Handy–Bessis bounds for a linear rotor in the potential 6 cos θ − cos²θ, with M = 0

A linear rigid rotor at an angle θ to a field has H = J² + V, with V = 6 cos θ − cos²θ, in units of its rotational constant. Its angular momentum about the field is M = 0, and J is not truncated. Bound the lowest level of this sector, E₀.

Bounds, including derived ones, are rounded outwards (lower ones down, upper ones up). Widths come from the printed numbers.

Let z = cos θ, with a prime for d/dz. The lowest state has no node, so μₜ = ∫zᵗψ dz are the moments of a positive measure. For a test function h, (H − E)h = R with
  R = (z² − 1)h″ + 2zh′ + (−z² + 6z − E)h.
At E = E₀, ∫Rψ dz = 0. Taking h = zᵗ gives
  −μₜ₊₂ + 6μₜ₊₁ + [t(t + 1) − E]μₜ − t(t − 1)μₜ₋₂ = 0
With μ₀ = 1, in terms of E and μ₁,
  μ₂ = −E + 6μ₁
  μ₃ = −6E + 38μ₁ − Eμ₁
  μ₄ = −2 − 42E + E² + 264μ₁ − 12Eμ₁
  μ₅ = −12 − 324E + 12E² + 2034μ₁ − 122Eμ₁ + E²μ₁
  μ₆ = −112 − 2770E + 134E² − E³ + 17412μ₁ − 1236Eμ₁ + 18E²μ₁

Their Hankel matrix must be positive, also when weighted by 1 − z². For instance,
  μ₂ − μ₁² = −E + 6μ₁ − μ₁² ≥ 0
  μ₂μ₄ − μ₃² = 2E + 6E² − E³ − 12μ₁ − 60Eμ₁ + 6E²μ₁ + 140μ₁² + 4Eμ₁² − E²μ₁² ≥ 0
Where that fails, some h has R > 0, which the integral above forbids at E₀. At E = −4.7,
  h = z² + 0.6
  h′ = 2z
  h″ = 2
  R = −z⁴ + 6z³ + 10.1z² + 3.6z + 0.82
R is positive for −1 < z < 1. As h > 0 too, the local energy E + R/h exceeds E, and E₀ > −4.7 (Barta).
At E = −3.7,
  h = z⁴ − 2z³ + 3.6z² − 4.2z + 2.15
  h′ = 4z³ − 6z² + 7.2z − 4.2
  h″ = 12z² − 12z + 7.2
  R = −z⁶ + 8z⁵ + 8.1z⁴ − 5.6z³ − 4.43z² + 0.96z + 0.755
R is positive for −1 < z < 1. Also h > 0, so E₀ > −3.7.
At E = −2,
  h = −z² + 2z − 0.4
  h′ = −2z + 2
  h″ = −2
  R = z⁴ − 8z³ + 4.4z² + 5.6z + 1.2
R is positive for −1 < z < 1, with minimum 0.13 at z ≈ −0.328. Here h changes sign at z ≈ 0.225. Kept only where h < 0, so that hR < 0, the test function is a trial state of energy below E, so E₀ < −2.
At E = −3.6,
  h = −z⁴ + 2z³ − 3.4z² + 4.4z − 1.85
  h′ = −4z³ + 6z² − 6.8z + 4.4
  h″ = −12z² + 12z − 6.8
  R = z⁶ − 8z⁵ − 8.2z⁴ + 6.4z³ + 7.61z² + 1.54z + 0.14
R is positive for −1 < z < 1, with minimum 0.026 at z ≈ −0.806. Here h changes sign at z ≈ 0.692, so E₀ < −3.6.
The table has the best bounds found as more moments are used, each with an exactly checked h. Diagonalization guides the search for E. The interval's width is relative to the first excitation energy in this sector, E₁ − E₀ ≈ 5.93.

moments up to | matrix size | E₀ | width | seconds
z² | 2 | [−7.1, 5.1] | 2.1 | 0.02
z⁴ | 3 | [−4.4, −2.4] | 0.34 | 0.03
z⁶ | 4 | [−3.683, −3.609] | 0.012 | 0.03
z⁸ | 5 | [−3.6474, −3.6462] | 2.0×10⁻⁴ | 0.03
z¹⁰ | 6 | [−3.6468127, −3.6468043] | 1.4×10⁻⁶ | 0.04
z¹² | 7 | [−3.64680858, −3.64680853] | 8.4×10⁻⁹ | 0.05

With moments up to z⁶: without the matrix weighted by 1 − z², only E₀ ≤ 7.6 is found.

E₀ is concave in the coefficient of z² in V, with slope ⟨z²⟩. The same method gives E₀ ≥ −3.8274014 at −1.3 and E₀ ≥ −3.4682968 at −0.7. The chords to E₀ ≤ −3.64680853 at −1 put ⟨z²⟩ in [0.5950, 0.6020], and diagonalization gives 0.5985.

Perturbation theory about the free rotor multiplies its lowest state by 1 + h₁ + h₂ + …, with
  h₁ = (−18z + z²)/6
  h₂ = (−540z + 3248z² − 360z³ + 9z⁴)/1080
Its partial sums, of the terms as rounded, compare with the best bounds on E₀ as follows.

order | energy term | sum | (sum − nearer bound)/(E₁ − E₀)
0 and 1 | −1/3 ≈ −0.33 | −0.33 | 0.56
2 | −812/135 ≈ −6.01 | −6.34 | −0.45
3 | −11344/8505 ≈ −1.33 | −7.67 | −0.68
4 | ≈ 13.02 | 5.35 | 1.5
5 | ≈ 8.78 | 14.13 | 3.0
6 | ≈ −61.45 | −47.32 | −7.4

Let E* be the lowest level for M = 1. With test functions (1 − z²)^(1/2) h,
  R = (z² − 1)h″ + 4zh′ + (−z² + 6z + 2 − E)h
  −μₜ₊₂ + 6μₜ₊₁ + [(t + 1)(t + 2) − E]μₜ − t(t − 1)μₜ₋₂ = 0
  μ₂ = 2 − E + 6μ₁
  μ₃ = 12 − 6E + 42μ₁ − Eμ₁
  μ₄ = 94 − 50E + E² + 324μ₁ − 12Eμ₁
At E = 0.14,
  h = z⁴ − 2.5z³ + 6z² − 9.3z + 6.7
  h′ = 4z³ − 7.5z² + 12z − 9.3
  h″ = 12z² − 15z + 12
  R = −z⁶ + 8.5z⁵ + 8.86z⁴ − 4.35z³ − 3.34z² + 0.702z + 0.462
R is positive for −1 < z < 1, with minimum 0.059 at z ≈ −0.418. Also h > 0, so E* > 0.14.
At E = 0.2,
  h = −z⁴ + 4z³ − 9z² + 14z − 9.82
  h′ = −4z³ + 12z² − 18z + 14
  h″ = −12z² + 24z − 18
  R = z⁶ − 10z⁵ + 3.2z⁴ + 11.2z³ − 0.38z² − 1.72z + 0.324
R is positive for −1 < z < 1, with minimum 0.012 at z ≈ −0.645. Here h < 0, so the local energy E + R/h is below E, and E* < 0.2.
Moments up to z¹² put E* in [0.17157287, 0.17157288], and E* − E₀ in [3.81838140, 3.81838146].